The Hartree–Fock weight in [CH₂CHCHNH₂]⁺, from energy moments

C₃H₆N⁺ is the planar all-trans zigzag CH₂–CH–CH–NH₂, numbered 1 to 4 in that order. Its chain bonds lie in the yz plane at ±30° to +y, with the even atoms towards +z, and all its angles are 120°. It has C1–C2 = 1.36, C2–C3 = 1.43, C3–N4 = 1.30, C–H = 1.09 and N–H = 1.01 Å. Ĥ is the Coulomb Hamiltonian of 4 π electrons (26 more are frozen) in 4 orbitals: π₁² π₂² of Hartree–Fock (RHF) in cc-pVDZ, and the 2 virtual π combinations closest to the STO-3G space. Its rounded integrals define a finite-basis problem, not the continuum one. Energies are in mEh, with totals counted from E(RHF) = −171.312 Eh. The Fock levels are π₁ −753 (60% on N4), π₂ −582 (48% on C2), π₃ −67 (43% on C3) and π₄ 141 (42% on C2). Percentages are uncertified weights of orbitals on atoms and, below, of vectors in excitations i → a of the RHF determinant (only the largest are listed).

ψ is the lowest of 20 ¹A′ states (in Cs), with energy E₀. Bound w = |⟨Φ|ψ⟩|², for the RHF determinant Φ, from its Lanczos coefficients a_k (diagonal) and b_k, which encode its energy moments, and a sharp floor under the second level. Bounds are rounded outwards. Widths are taken from the printed bounds; other table entries, intermediate steps and diagnostics use unrounded values.

As exceptions, (V/D)², the share of the variance and the share of the slack come from the printed numbers.

The second ¹A′ level (88% π₂ → π₃), rounded down, is β = 268. A verified Cholesky factorization of Ĥ − β plus a rank-one term proves that only ψ lies below it (this step needs the whole matrix, and is not timed below). So w is Φ's whole weight below 268. These are the heaviest excitations in ψ, each with the norm V and mean energy D of its part of ĤΦ, and the first-order weight (V/D)² (all uncertified):
excitation | coupling V | energy D | (V/D)² | weight in ψ
π₂² → π₃² | 74 | 647 | 0.013 | 0.012
π₂² → π₃ π₄ | 47 | 852 | 0.0030 | 0.0084
π₁² → π₃² | 81 | 975 | 0.0069 | 0.0080
π₂² → π₄² | 85 | 885 | 0.0092 | 0.0076
π₁² → π₃ π₄ | 60 | 1352 | 0.0020 | 0.0042

Their V² make up 84% of the variance, b₁² = 172.83². With a₁ = 0, Cantelli's inequality gives w ≥ 268²/(268² + 172.83²) ≈ 0.706. Next, a₂ = 873.99, so the Ritz values are 436.995 ∓ √(436.995² + 172.83²) = −32.94 and 906.93. As E₀ is below the first, averaging (Ĥ − 906.93)² in Φ gives w ≤ (172.83² + 906.93²)/939.87² ≈ 0.965 (Gauss). For the other side, the pivots of the Lanczos matrix minus β start from d₁ = −268, with d₂ = 873.99 − 268 + 172.83²/268 = 717.4. Closing the chain with a* = β + b₂²/d₂ = 268 + 294.60²/717.4 = 389.0 makes β an eigenvalue, with the levels −41.8, 268 and 1036.8 (Gauss–Radau) and the lowest eigenvector (1, −0.2419, 0.1655). No spectrum with these moments has less weight below β (Chebyshev–Markov–Stieltjes), so w ≥ 1/(1 + 0.2419² + 0.1655²) ≈ 0.920.

Repeating this for 7 steps (0.8 ms to find a_k and b_k), the lowest levels also enclose E₀ (Lehmann, Ritz). The last column uses the uncertified w = 0.94715:
k | a_k | b_k | d_k | a* | E₀ ≥ | E₀ ≤ | w ≥ | w ≤ | width/(1 − w)
1 | 0 | 173 | −268 | 157 | −111.5 | 0 | 0.706 | 1 | 5.6
2 | 874 | 295 | 717 | 389 | −41.9 | −32.9 | 0.920 | 0.965 | 0.85
3 | 1083 | 555 | 694 | 711 | −37.9 | −35.8 | 0.942 | 0.956 | 0.26
4 | 1115 | 475 | 404 | 827 | −37.37 | −36.91 | 0.9461 | 0.9503 | 0.079
5 | 1219 | 520 | 392 | 957 | −37.29 | −37.18 | 0.9468 | 0.9481 | 0.025
6 | 1438 | 510 | 481 | 809 | −37.270 | −37.248 | 0.94707 | 0.94737 | 0.0057
7 | 1266 | 480 | 457 | 772 | −37.2654 | −37.2610 | 0.947136 | 0.947206 | 0.0013

At k = 3, 37% of the slack is in the lower bound, whose spectrum puts 0.025 at 268. The true second level has 0.011, and the heaviest excited levels have 0.011 at 269 (88% π₂ → π₃), 0.013 at 787 (32% π₂² → π₃ π₄) and 0.0080 at 968 (55% π₁² → π₃²), uncertified. Lowering β to 115 or 24 would leave w ≥ 0.914 or 0.773. Knowing E₀ = −37.26 would give Eckart's w ≥ 268/305.26 ≈ 0.877, and Gordon's w ≤ 1/(1 + (37.26/172.83)²) ≈ 0.956, and then [0.9428, 0.9498] at k = 2, [0.9464, 0.9477] at k = 3 and [0.94700, 0.94726] at k = 4.

Varying C1–C2, with new orbitals each time:
C1–C2 | b₁ | a₂ | b₂ | β | w ≥ (Cantelli) | w at k = 2 | w later | heaviest excitation
1.20 Å | 176 | 940 | 278 | 305 | 0.750 | [0.938, 0.969] | [0.9560, 0.9586] at k = 4 | 1.1% π₁² → π₃²
1.36 Å | 173 | 874 | 295 | 268 | 0.706 | [0.920, 0.965] | [0.9461, 0.9503] at k = 4 | 1.2% π₂² → π₃²
1.50 Å | 169 | 842 | 311 | 234 | 0.656 | [0.903, 0.964] | [0.9371, 0.9391] at k = 5 | 2.0% π₂² → π₃²
1.60 Å | 166 | 835 | 319 | 207 | 0.608 | [0.890, 0.965] | [0.9308, 0.9337] at k = 5 | 2.5% π₂² → π₃²

So w falls at each step from 1.20 Å to 1.60 Å.